Bounds on ground-state correlations in the extended Hubbard model of polyacene

An infinite chain of C4H2 units is modelled by one π orbital on each of the sites A, B, C, D (carbon). Each cell's bonds, with the far end's cell offset in brackets, are of two types:
  α: A–B, C–D, B–A(1), D–C(1), with t = 2.4
  β: A–C, with t = 2.2
Coordination numbers are 3 for A and C, and 2 for B and D.

  H = Σ_bonds [−t T_ij + V q_i q_j] + Σ_sites (U/2) q_i²,

with T_ij = Σ_σ (c†_iσ c_jσ + h.c.) and q_i = n_i − 1. Here V = 3 and U = 8. Energies are in eV. There is n = 1 electron per site, and e is the ground-state energy per site. What can be proved about ⟨q(A0)²⟩ and ⟨S(A0)·S(B0)⟩, with S_i the spin at i, and about other local means, in any ground state averaged over the translations and point symmetries of H? Sites are named by position, so B1 is site B of cell 1.

Bounds and proved ranges are rounded outwards (lower ends down, upper ends up). Percentages and ratios come from the printed numbers.

Averaging also over spin rotations and the particle–hole symmetry changes none of the means bounded here. The state's expectation values (moments) have the given density, and obey four more kinds of constraint. Minimizing and maximizing a mean over all symmetric moments that do so is a semidefinite program, whose dual certifies the range.

Positivity: ⟨O†O⟩ ≥ 0 for every O on one bond, and for all linear combinations of the following. Operators are taken from windows: those of radius 0 to 2, counted in bonds, around the sites A0 B0 A1 B1 A2 hold 5, 10 and 16 sites. The largest supplies c_i; b_i. That of radius 1 supplies S_i; {n_i, n_i²}; c_i c_i; c†_i c_j; c_i c_j; ñ_i c_j; S_i c_j; c†_i c_j c_j; S_i S_j. Here a pair i, j is a bond; ñ_i = n_i − 1; b_iσ = (2n_i,−σ − 1)c_iσ. Adjoints and all spin components are included. Positivity is also imposed for all O on the sites A0 B0 C0 D0. These involve 846 moments and give e ≥ −2.374.

Energy: a ground state lies below every trial state. Uncorrelated sites, filled at random so as to minimize just the on-site terms, have energy 0. A Hartree–Fock state (local spins up to 0.25, hardly any net spin) gives e ≤ −2.011. Matrix-product states of bond dimension 16, 40 and 100 give e ≤ −2.087, −2.173 and −2.195. So the moments' energy is held below −2.195.

Stationarity: ⟨[H, O]⟩ = 0 for every number-conserving O. A search among O of low degree gave eight independent equations with no new moments, raising the bound to −2.371.

Stability: the state is a ground state of H − μN for some chemical potential μ, so ⟨O†[H − μN, O]⟩ ≥ 0. This is imposed for linear combinations of one-site operators from the window of radius 1. Particle–hole symmetry allows μ = 0, so they may add or remove particles. For Hermitian O it is the sum rule ⟨[O, [H, O]]⟩ ≥ 0:
  O = q(A0) gives 4.8⟨T(A0,B0)⟩ + 2.2⟨T(A0,C0)⟩ ≥ 0.

The table has the proved ranges as constraints are added, and then as some are weakened again.
constraints | ⟨q(A0)²⟩ | ⟨S(A0)·S(B0)⟩ | seconds
single bonds and energy | 0.036 to 0.956 | −0.723 to 0.118 | 0.2
positivity and energy | 0.227 to 0.634 | −0.333 to −0.081 | 9
+ stationarity | 0.294 to 0.598 | −0.311 to −0.095 | 9
+ stability | 0.294 to 0.598 | −0.311 to −0.095 | 10
all four, with the mean-field ceiling −2.011 | 0.255 to 0.668 | −0.337 to −0.045 | 10
no energy ceiling | 0.022 to 0.939 | −0.374 to 0.231 | 11
no energy ceiling and no stability | 0.000 to 1.000 | −0.380 to 0.250 | 8
For ⟨q(A0)²⟩, stationarity narrows the range by 25%. With no ceiling it is 3.0 times as wide, and there stability cuts 8.3% of the range. For ⟨S(A0)·S(B0)⟩, stationarity narrows the range by 14%. With no ceiling it is 2.8 times as wide.

With all constraints, and P_ij = c†_i↑ c†_i↓ c_j↓ c_j↑ + h.c., the proved ranges are these, beside uncertified values.
mean | bonds apart | proved range | best trial state | mean field
⟨q(A0)²⟩ | 0 | 0.294 to 0.598 | 0.404 | 0.439
⟨q(B0)²⟩ | 0 | 0.230 to 0.578 | 0.339 | 0.372
⟨T(A0,B0)⟩ | 1 | 0.912 to 1.241 | 1.100 | 1.100
⟨T(A0,C0)⟩ | 1 | 0.192 to 1.175 | 0.825 | 0.854
⟨S(A0)·S(B0)⟩ | 1 | −0.311 to −0.095 | −0.198 | −0.158
⟨S(A0)·S(C0)⟩ | 1 | −0.288 to 0.096 | −0.107 | −0.099
⟨S(B0)·S(B1)⟩ | 2 | −0.334 to 0.250 | 0.051 | 0.067
⟨S(A0)·S(A1)⟩ | 2 | −0.207 to 0.224 | 0.026 | 0.031
⟨S(B0)·S(C0)⟩ | 2 | −0.271 to 0.151 | 0.040 | 0.045
⟨q(A0) q(B0)⟩ | 1 | −0.413 to −0.101 | −0.164 | −0.151
⟨q(A0) q(C0)⟩ | 1 | −0.397 to 0.055 | −0.127 | −0.091
⟨q(B0) q(B1)⟩ | 2 | −0.126 to 0.331 | 0.019 | −0.013
⟨q(A0) q(A1)⟩ | 2 | −0.137 to 0.332 | 0.034 | −0.002
⟨q(B0) q(C0)⟩ | 2 | −0.146 to 0.325 | 0.031 | −0.002
⟨P(A0,C0)⟩ | 1 | −0.126 to 0.210 | 0.070 | 0.091
⟨P(A0,B0)⟩ | 1 | 0.016 to 0.217 | 0.119 | 0.151

The sign of the spin correlation is antiferromagnetic for ⟨S(A0)·S(B0)⟩, and left open for ⟨S(A0)·S(C0)⟩, ⟨S(B0)·S(B1)⟩, ⟨S(A0)·S(A1)⟩ and ⟨S(B0)·S(C0)⟩. The ranges exclude none of the mean-field values. The energy itself is known to 8.0% of the 2.195 gained over the uncorrelated sites: −2.371 ≤ e ≤ −2.195 eV.